The monomer–dimer gas on a three-dimensional net with coordination 5 and 6

The infinite net has sites A, B, C and D in each cell (r₁,r₂,r₃). The bonds are A–B, A–C, A–C(0,0,−1), A–D(1,0,0), A–D(1,0,−1), B–C(0,1,0), B–C(0,1,−1), B–D, B–D(0,0,−1), C–D, C–D(1,−1,0) and their translates, where a bare letter means cell 0. Dimers cover bonds, no two sharing a site, with activity z = 1/4. Bound the pressure p = lim (ln Z)/N per site.

Bounds are rounded outwards (lower ones down, upper ones up). Gaps and percentages come from the printed numbers.

By Heilmann–Lieb the matching polynomial's roots are real, with squares x ≤ 4(6 − 1) = 20. So p is the mean of g(x) = ½ ln(1 + (1/4)x), whose derivatives alternate in sign. By Godsil, ⟨xᵏ⟩ counts closed walks of length 2k on the tree of self-avoiding paths.

From A or B, the paths of 1, 2, … steps number 5, 24, 108, 468, 2092, and the closed walks of 2, 4, … steps 5, 5² + 4 + 4×5 = 49, 5³ + 2×5×24 + 4² + 4×5² + 108 = 589, then 7805 and 109501.
From C or D, the paths of 1, 2, … steps number 6, 26, 118, 522, 2278, and the closed walks of 2, 4, … steps 6, 6² + 4×4 + 2×5 = 62, 6³ + 2×6×26 + 4×4² + 2×5² + 118 = 760, then 10162 and 143280.
With eight rings of 4 bonds per cell, the mean first departs from that on the tree of all non-reversing paths at k = 4: 17999/2 − 8×8/4 = 17967/2.

For k = 0, 1, …, the moments mₖ = ⟨xᵏ⟩ begin 1, 11/2, 111/2, 1349/2, 17967/2, 252781/2, 3688941/2, 55262393/2. The means of (20 − x)xᵏ begin 29/2, 109/2, 871/2, 9013/2, 106559/2, 1366679/2.

A Gauss, Radau or Lobatto rule replaces the spectrum by a few weighted nodes with the same moments up to order K, fixing none, one or both ends of x's range as nodes. The others are the roots of a polynomial that is orthogonal under the weight which vanishes at those ends. The rule integrates a Hermite interpolant of g, whose remainder has one sign, so rules with a node at 0 give lower bounds and the others upper bounds.
K = 1: Lobatto gives (29/40) g(0) + (11/40) g(20), so p ≥ 0.246.
   Gauss gives g(11/2), so p ≤ 0.433.
K = 2: Radau gives (101/222) g(0) + (121/222) g(111/11), so p ≥ 0.343.
   Radau gives (841/942) g(109/29) + (101/942) g(20) ≈ 0.296 + 0.096, so p ≤ 0.392.
K = 3: Lobatto gives 0.3840 g(0) + 0.5679 g(871/109) + 0.04809 g(20) ≈ 0 + 0.3117 + 0.0431, so p ≥ 0.354.
   Gauss, from the roots of 101x² − 1477x + 2518, gives 0.6696 g(1.970) + 0.3304 g(12.65) ≈ 0.134 + 0.236, so p ≤ 0.370.
K = 4: Radau, from the roots of 1259x² − 23949x + 87268, gives 0.2913 g(0) + 0.48920 g(4.9126) + 0.219477 g(14.1096) ≈ 0 + 0.19597 + 0.16572, so p ≥ 0.3616.
   Radau, from the roots of 6689x² − 83219x + 111888, gives 0.5988 g(1.534) + 0.37854 g(10.91) + 0.022636 g(20) ≈ 0.0972 + 0.2490 + 0.0203, so p ≤ 0.3665.
K = 5: Lobatto, from the roots of 6993x² − 117644x + 361835, gives 0.2599 g(0) + 0.4624 g(4.051) + 0.2667 g(12.77) + 0.01102 g(20) ≈ 0 + 0.1617 + 0.1911 + 0.0099, so p ≥ 0.3627.
   Gauss, from the roots of 25423x³ − 597601x² + 3429292x − 2842064, gives 0.48498 g(0.99350) + 0.36095 g(7.4903) + 0.15407 g(15.023) ≈ 0.05379 + 0.19044 + 0.12012, so p ≤ 0.3644.

Gaps are relative to the last row's midpoint, p ≈ 0.364, and K = 9 is skipped.
K | p ≥ | p ≤ | gap/p
6 | 0.36346 | 0.36402 | 0.15%
7 | 0.36358 | 0.36378 | 0.055%
8 | 0.363670 | 0.363739 | 0.019%
10 | 0.3636950 | 0.3637040 | 0.0025%
11 | 0.3636969 | 0.3637002 | 0.00091%
These rules and 11 exact moments took 2 s. The Mayer series begins 11/16 − 111/128 + 1349/768 − 17967/4096 ≈ −2.810, with growing terms. Over a range of z, K = 8 gives:
z | p ≥ | p ≤
1/16 | 0.134912 | 0.134913
1/8 | 0.228990 | 0.228994
1/4 | 0.363670 | 0.363739
1/2 | 0.54007 | 0.54081
1 | 0.7538 | 0.7582
5/2 | 1.079 | 1.101

The covered share of the sites is ρ = ⟨zx/(1 + zx)⟩. Its derivatives in x alternate too, and the rules without the top node are Padé approximants. These are the first few.
ρ ≤ 11z/(2 + 11z) ≤ 0.5790
ρ ≥ 121z/(22 + 222z) ≥ 0.3903
ρ ≤ (1111z + 5036z²)/(202 + 2954z + 5036z²) ≤ 0.4721
ρ ≥ (13849z + 123690z²)/(2518 + 47898z + 174536z²) ≥ 0.4406
ρ ≤ (279653z + 3751658z² + 5684128z³)/(50846 + 1195202z + 6858584z² + 5684128z³) ≤ 0.4535
K = 11 gives 0.449862 ≤ ρ ≤ 0.449897. The Bethe approximation, which ignores rings, gives p ≈ 0.36356, and that lies 0.038% of p below the lower bound.